Ground state of 15 particles with the Coulomb repulsion 1/r on a sphere under gravity

15 identical classical particles lie on the sphere ρ² + z² = 1, each with the energy U = 2(1 + z) (ρ is the distance from the z axis). Each of the 105 pairs adds v = 1/r, with r the straight-line distance. Enclose the lowest energy E₀ over all configurations.

Bounds are rounded outwards (lower ones down, upper ones up). Gaps come from the printed bounds, and shares of the gap are rounded so that they add up.

The tangent in r² at r = 1.46 gives v ≥ 1.0273 − 0.16067r² (rounded outwards). All points lie in a ball of squared radius 1, so Σ_pairs r² ≤ 225, while U ≥ 0, and E₀ ≥ 71.7.

The best of 600 numerical descents (point group Cs), with its particles grouped by place on the meridian, and with distances and energies from the unrounded positions:
particles | ρ | z | azimuths φ (°) | nearest r | ΣU | Σv within
4 | 0.79 to 0.88 | 0.48 to 0.61 | 0 95 163 258 | 0.9 to 1 | 12.3612 | 4.6482
3 | 0.996 | −0.09 to −0.07 | 48 210 309 | 0.81 to 0.82 | 5.4961 | 1.8308
4 | 0.91 to 0.92 | −0.41 to −0.38 | 102 157 263 355 | 0.79 to 0.8 | 4.8217 | 4.4042
4 | 0.36 to 0.61 | −0.93 to −0.79 | 42 129 217 309 | 0.71 to 0.81 | 1.2317 | 7.2734
Pairs between rows add 9.3073 (1 with 2), 11.4632 (1 with 3), 9.5174 (1 with 4), 10.2332 (2 with 3), 9.6891 (2 with 4), 15.3957 (3 with 4). The total, verified and rounded up, gives E₀ ≤ 107.674.

Let K(x, x′) = Σ_m K_m(s, s′) cos m(φ − φ′), s being the place on the meridian. If each K_m is a positive semidefinite form in a few functions of s, then Σ_ij K, with i = j included, is a sum of squares. Subtracting it and sharing the one-body terms among the pairs gives E₀ ≥ 105 min [v − 2K(x, x′) + W(x) + W(x′)] with W = [U − K(x, x)]/14. With functions adapted to the trial configuration above, a semidefinite program picks K at sampled positions, and the minimum is then bounded rigorously on small cells that cover all positions. Its dual, the relaxed optimum, is a pair distribution that no configuration need have. The table gives its (uncertified) particle count and mean z in zones cut midway between the rows above. Gaps are relative to 15a|v′(a)| = 18.5, with a = 0.809 the median nearest distance.
functions for m = 0, 1, … | relaxed optimum | lower bound | gap | seconds
4 2 1 | 3.11 at 0.46, 2.56 at 0.04, 5 at −0.43, 4.33 at −0.85 | 102.39 | 29% | 4.6
6 3 2 1 | 2.84 at 0.55, 4.3 at 0.05, 0.54 at −0.44, 7.32 at −0.72 | 105.63 | 11% | 7.6
7 5 4 3 2 1 | 3.82 at 0.54, 3.52 at −0.07, 3.41 at −0.43, 4.25 at −0.83 | 107.343 | 1.8% | 6.1
10 8 6 5 5 4 3 1 | 3.94 at 0.54, 3.13 at −0.06, 3.74 at −0.4, 4.19 at −0.82 | 107.573 | 0.55% | 6.6
13 11 10 8 7 7 6 5 4 3 1 | 3.69 at 0.54, 3.31 at −0.02, 3.97 at −0.42, 4.03 at −0.83 | 107.586 | 0.48% | 10

A harmonic costs nothing on a thin ring where its own sum vanishes. On the trial's first row of 4, the unrounded angles give Σ_ij cos m(φ − φ′) = 0.15, 0.1, 1.77, 10.89, 2.1, 0.4, 8.94, 2.28, 2.39, 0.04 for m = 1 to 10. Of the best kernel's gap of 0.088 (with shares from unrounded values), 33% is the trial's Σ_ij K, led by m = 1 (12%), m = 3 (10%) and m = 2 (4%). Passing from sampled positions to whole cells loses 16%, and the rest is pairs above the minimum.

The number n of particles with z > cos(7π/16) ≈ 0.195 is 4 in the trial and 3.93 in the best kernel's relaxed optimum. Adding up the table's zones by their means would give 3.69, but the cut runs through a zone. Once n is fixed, pairs with two, one or no particles there can have separate minima. For n = 4 a new kernel gives 6 × 1.024745 + 44 × 1.024682 + 55 × 1.024636 ≥ 107.589. One more kernel is made for n = 0 to 3 together and one for n = 5 to 15 together (30 s in all), and each n takes the best bound from any kernel, the earlier ones included:
n | E, at least
0 to 1 | 107.592
2 | 107.590
3 to 4 | 107.589
5 | 107.590
6 | 107.593
7 | 107.596
8 | 107.599
9 | 107.602
10 | 107.606
11 | 107.609
12 | 107.613
13 | 107.616
14 | 107.620
15 | 107.624
No value of n is ruled out. In all, 107.589 ≤ E₀ ≤ 107.674, a gap of 0.46% against the tangent's 194%.